Casimir bounds for spins 1 on a pentagonal antiprism

All 10 sites have spin s = 1. H = Σ J Sᵢ·Sⱼ over 20 bonds:
J = 1 on 1–6, 1–7, 2–7, 2–8, 3–8, 3–9, 4–9, 4–10, 5–6, 5–10
J = −1 on 1–2, 1–5, 2–3, 3–4, 4–5, 6–7, 6–10, 7–8, 8–9, 9–10
Bound E₀, the lowest of its 59,049 energies, by splitting H into solvable pieces.

Bounds are rounded outwards (lower ones down, upper ones up). Gaps, the slack and its shares come from the printed numbers.

If H is a sum of pieces, E₀ is at least the sum of their lowest eigenvalues. S(A) sums the spins on the sites A, so S(A)² = Σ s(s+1) + 2Σ Sᵢ·Sⱼ. Two such spins of sizes a and b, coupled to c (written a ⊗ b → c), have S(A)·S(B) = [c(c+1) − a(a+1) − b(b+1)]/2. Images are under the 20 symmetries generated by (2 5)(3 4)(6 7)(8 10), (1 2)(3 5)(6 8)(9 10) and (1 6 5 10 4 9 3 8 2 7).

Minimizing each bond, E₀ ≥ −10×1×1 − 10×1×(1 + 1) = −30. That would need S₁·S(6,7) = −2×2 = −4, below its minimum −3.

A star is a site with some of its neighbours. A linear program shares the couplings among stars:
  0.5 S₁·S(6,7) ≥ −0.5×1×(2 + 1) = −1.5 [10 images]
  −S₁·S₂ ≥ −1×1 = −1; likewise S₁·S₅, S₂·S₃, S₃·S₄, S₄·S₅, S₆·S₇, S₆·S₁₀, S₇·S₈, S₈·S₉ and S₉·S₁₀
Pairs in several pieces get their full J: 2×0.5 = 1 on 1–6 (and pairs equivalent by symmetry). So E₀ ≥ −10×1.5 − 10×1 = −25. Triangles such as S(1,2,7)² gain nothing. Bicliques such as S(1,6)·S(5,7) gain nothing.

Any state's mean energy bounds E₀ from above. A collinear state with 6…10 down satisfies every bond and gives −20×1 = −20. In a coupled state Sᵢ acts as gᵢS(A) (projection theorem), with g = 1 at first. Joining A to B adds the energy K times the product S(A)·S(B), where K = Σ J gᵢgⱼ over the bonds between them:
  Align S(1…5) to 5: g = 1/5, inner bonds −5×1×1 = −5.
  Align S(6…10) to 5: g = 1/5, inner bonds −5×1×1 = −5.
  S(1…5) with S(6…10), 5 ⊗ 5 → 0: product (0 − 30 − 30)/2 = −30, K = 10×1×(1/5)×(1/5) = 0.4, energy −12.
So E₀ ≤ −2×5 − 12 = −22, with S = 0.

method | certified E₀ | relative gap to −23.089
20 bonds | ≥ −30.000 | 30%
+ 110 stars | ≥ −25.000 | 8.3%
+ 10 triangles | ≥ −25.000 | 8.3%
+ 10 bicliques | ≥ −25.000 | 8.3%
+ mixtures of S(A)², S(B)², S(A)·S(B) (<0.1 s) | ≥ −25.000 | 8.3%
SDP, ⟨O†O⟩ ≥ 0 for O linear in the spins (5 moments, <0.1 s) | ≥ −40.001 | 73%
SDP, O quadratic (76 moments, <0.1 s) | ≥ −23.208 | 0.52%
collinear | ≤ −20.000 | 13%
coupled | ≤ −22.000 | 4.7%
matrix-product state (51 multiplets kept, S = 0, 0.4 s) | ≤ −23.089 | 0

Uncertified ⟨Sᵢ·Sⱼ⟩, averaged over images, in the matrix-product state (coupled state in brackets): 0.950 (1.000) on 1–2, −1.359 (−1.200) on 1–6. The last split's slack, −23.089 + 25 = 1.911, divides among its pieces by how far their means in that state (from unrounded correlations) exceed their minima:
piece | mean | minimum | share with images
0.5 S₁·S(6,7) | −1.3594 | −1.5 | 74%
−S₁·S₂ | −0.9496 | −1 | 26%